Order of two Bloch levels at Γ in a body-centred cubic lattice with space group I4̄3m

A particle in the infinite continuum has H = −∇² + V, with

V = 0.5 C₁ + 0.5 C₂ − C₃
C₁ = cos(x + y) + cos(x − y) + cyclic
C₂ = cos 2x + cos 2y + cos 2z
C₃ = sin 2x sin y sin z + cyclic

Lengths are in units of a/2π and energies of (2πħ/a)²/2m, for a cube of side a. Reciprocal vectors G = (h, j, l) have integer entries with h + j + l even, and |G|² = h² + j² + l².

At Bloch vector k = (0, 0, 0), sector A is odd under (x, y, z) → (y, x, z) and (y, −x, −z). Sector B is even under (−y, −x, z), (−z, y, −x) and (x, −z, −y). Bound their lowest levels, E_A and E_B, and Δ = E_B − E_A. “+ cyclic” adds the two images, under x → y → z → x, of all the terms before it in its sum.

Bounds are rounded outwards (lower ones down, upper ones up). Percentages, and bounds on Δ for this V, come from the printed numbers.

Term by term V ≥ −(0.5×6 + 0.5×3 + 1×3) = −7.5, and subdividing the cell proves V ≥ v = −2.53.

Sector A has symmetrized waves of kinetic energy 2, 4, 6, …, of which 13 are needed.

function | kinetic energy t | mean square
f₁ = cos x cos z − cos y cos z | 2 | 1/2
f₂ = cos 2x − cos 2y | 4 | 1
f₃ = cos 2x cos y cos z − cos x cos 2y cos z | 6 | 1/4
f₄ = sin 2x sin y sin z − sin x sin 2y sin z | 6 | 1/4
f₅ = cos 2x cos 2z − cos 2y cos 2z | 8 | 1/2
f₆ = cos 3x cos y − cos x cos 3y | 10 | 1/2
f₇ = cos 3x cos z − cos 3y cos z | 10 | 1/2
f₈ = cos x cos 3z − cos y cos 3z | 10 | 1/2
f₉ = sin 3x sin 2y sin z − sin 2x sin 3y sin z | 14 | 1/4
f₁₀ = sin 3x sin y sin 2z − sin x sin 3y sin 2z | 14 | 1/4
f₁₁ = sin 2x sin y sin 3z − sin x sin 2y sin 3z | 14 | 1/4
f₁₂ = cos 4x − cos 4y | 16 | 1
f₁₃ = sin 4x sin y sin z − sin x sin 4y sin z | 18 | 1/4

C₁f₁ = −f₁ + (1/2) f₂ + f₃ + (1/2) f₅
C₂f₁ = f₁ − f₃ + (1/2) f₇ + (1/2) f₈
C₃f₁ = (1/4) f₄ + (1/4) f₁₀ + (1/4) f₁₁
Vf₁ = 0.25 f₂ − 0.25 f₄ + 0.25 f₅ + 0.25 f₇ + 0.25 f₈ − 0.25 f₁₀ − 0.25 f₁₁
C₁f₂ = f₁ + 2 f₃ + f₆ + f₇
C₂f₂ = f₅ + (1/2) f₁₂
C₃f₂ = (1/2) f₄ + (1/2) f₉ + (1/2) f₁₀ + (1/2) f₁₃
Vf₂ = 0.5 f₁ + f₃ − 0.5 f₄ + 0.5 f₅ + 0.5 f₆ + 0.5 f₇ − 0.5 f₉ − 0.5 f₁₀ + 0.25 f₁₂ − 0.5 f₁₃

So f₁ has energy θ = 2, and squared couplings (after normalization) w₂ = 0.25²×2 = 0.125, w₄ = 0.25²/2 = 0.03125, w₅ = 0.25² = 0.0625, w₇ = 0.25² = 0.0625, w₈ = 0.25² = 0.0625, w₁₀ = 0.25²/2 = 0.03125 and w₁₁ = 0.25²/2 = 0.03125. Orthogonal to f₁ and f₂, H ≥ t + v ≥ 6 − 2.53 = 3.47. So E = 1.89 is a lower bound if the Schur complement of H − E on f₁ and f₂ is nonnegative. Each other function lowers that by at most the product of its couplings over t + v − E, which leaves 1/2 × [[a, b], [b, c]], with
a = 0.11 − 0.03125/1.58 − 0.0625/3.58 − 0.125/5.58 − 0.0625/9.58 ≥ 0.0438
c = 4.22 − 0.625/1.58 − 0.25/3.58 − 0.5/5.58 − 0.25/9.58 − 0.125/11.58 − 0.125/13.58 ≥ 3.6188
|b| = |0.5 − 0.0625/1.58 − 0.125/3.58 − 0.125/5.58 − 0.0625/9.58| ≤ 0.3967
As a > 0 and ac ≥ b², E_A ≥ 1.89. From above, f₁ + u f₂ has energy (2 + u + 8 u²)/(1 + 2 u²), and u = −0.12 gives E_A ≤ 1.940.

Sector B starts at t = 0, 2, 4, …, of which nine are needed.

function | t | mean square
g₁ = 1 | 0 | 1
g₂ = cos(x + y) + cos(x − y) + cyclic | 2 | 3
g₃ = cos 2x + cos 2y + cos 2z | 4 | 3/2
g₄ = cos 2x cos y cos z + cyclic | 6 | 3/8
g₅ = sin 2x sin y sin z + cyclic | 6 | 3/8
g₆ = cos(2x + 2y) + cos(2x − 2y) + cyclic | 8 | 3
g₇ = cos 3x cos y + cos 3x cos z + cyclic | 10 | 3/2
g₈ = sin 2x sin 2y sin 2z | 12 | 1/8
g₉ = sin 3x sin 2y sin z + sin 3x sin y sin 2z + cyclic | 14 | 3/4

C₁g₁ = g₂
C₂g₁ = g₃
C₃g₁ = g₅
Vg₁ = 0.5 g₂ + 0.5 g₃ − g₅
C₁g₂ = 3 g₁ + 2 g₂ + 2 g₃ + 4 g₄ + (1/2) g₆
C₂g₂ = g₂ + 2 g₄ + g₇
C₃g₂ = g₅ + (3/2) g₈ + (1/2) g₉
Vg₂ = 1.5 g₁ + 1.5 g₂ + g₃ + 3 g₄ − g₅ + 0.25 g₆ + 0.5 g₇ − 1.5 g₈ − 0.5 g₉

Here θ = 0, and w₂ = 0.5²×3 = 0.75, w₃ = 0.5²×(3/2) = 0.375 and w₅ = 1²×(3/8) = 0.375. Keeping g₁ and g₂, with E = −0.41 below 4 − 2.53:
a = 0.41 − 0.375/1.88 − 0.375/3.88 ≥ 0.113
c = 11.73 − 1.5/1.88 − 3.75/3.88 − 0.1875/5.88 − 0.375/7.88 − 0.28125/9.88 − 0.1875/11.88 ≥ 9.841
|b| = |1.5 − 0.75/1.88 − 0.375/3.88| ≤ 1.005
As a > 0 and ac ≥ b², E_B ≥ −0.41. From above, g₁ + u g₂ has energy (3 u + 10.5 u²)/(1 + 3 u²), and u = −0.14 gives E_B ≤ −0.20.

So far −2.35 ≤ Δ ≤ −2.09, which already puts B lower. Now let P project on a sector's n functions of least kinetic energy, listed above or not. Ritz's upper bound ignores the rest. Schur's lower bound keeps the couplings to them, but lowers V to −2.53 among them. Aronszajn's lowers W = V + 2.53 ≥ 0 to WP(PWP)⁻¹PW, and also bounds the second level, which Temple's inequality needs.

sector | n | Ritz (upper) | Schur | Aronszajn | Temple | (upper − best lower)/splitting | time
A | 1 | 2.00 | 1.28 | 1.32 | −1.26 | 31% | 4 ms
A | 4 | 1.933 | 1.895 | 1.897 | 1.825 | 1.6% | 4 ms
A | 14 | 1.90872 | 1.90829 | 1.90830 | 1.90565 | 0.019% | 5 ms
A | 34 | 1.9083636 | 1.9083569 | 1.9083569 | 1.9082722 | 0.00030% | 7 ms
B | 1 | 0.00 | −1.26 | −1.03 | −3.81 | 46% | 4 ms
B | 3 | −0.24 | −0.37 | −0.36 | −0.42 | 5.4% | 4 ms
B | 7 | −0.3132 | −0.3170 | −0.3168 | −0.3271 | 0.16% | 5 ms
B | 16 | −0.316090 | −0.316174 | −0.316171 | −0.316648 | 0.0036% | 5 ms
B | 36 | −0.31616205 | −0.31616212 | −0.31616212 | −0.31616288 | 3.1×10⁻⁶% | 7 ms

Hence −2.22452572 ≤ Δ ≤ −2.22451895, and B is lower. Among all the levels at this k (uncertified), E_A is shared by bands 8 and 9 and E_B is band 1.

First-order perturbation theory gives Δ = −2. Second order gives 2 − 0.125/2 − 0.03125/4 − 0.0625/6 − 0.125/8 − 0.0625/12 ≈ 1.8984 for A, which is provably too low, by about 0.45% of |Δ|. For B it gives 0 − 0.75/2 − 0.375/4 − 0.375/6 ≈ −0.5313, which is provably too low, by about 9.7% of |Δ|.

With λV in place of V, the two unrounded second-order sums predict Δ ≈ −2 − 0.4297 λ².

λ | predicted | certified Δ
−1 | −2.43 | [−2.89, −2.88]
0.25 | −2.03 | [−2.03, −2.02]
0.5 | −2.11 | [−2.08, −2.07]
1 | −2.43 | [−2.23, −2.22]
2 | −3.72 | [−2.64, −2.63]
4 | −8.88 | [−3.80, −3.79]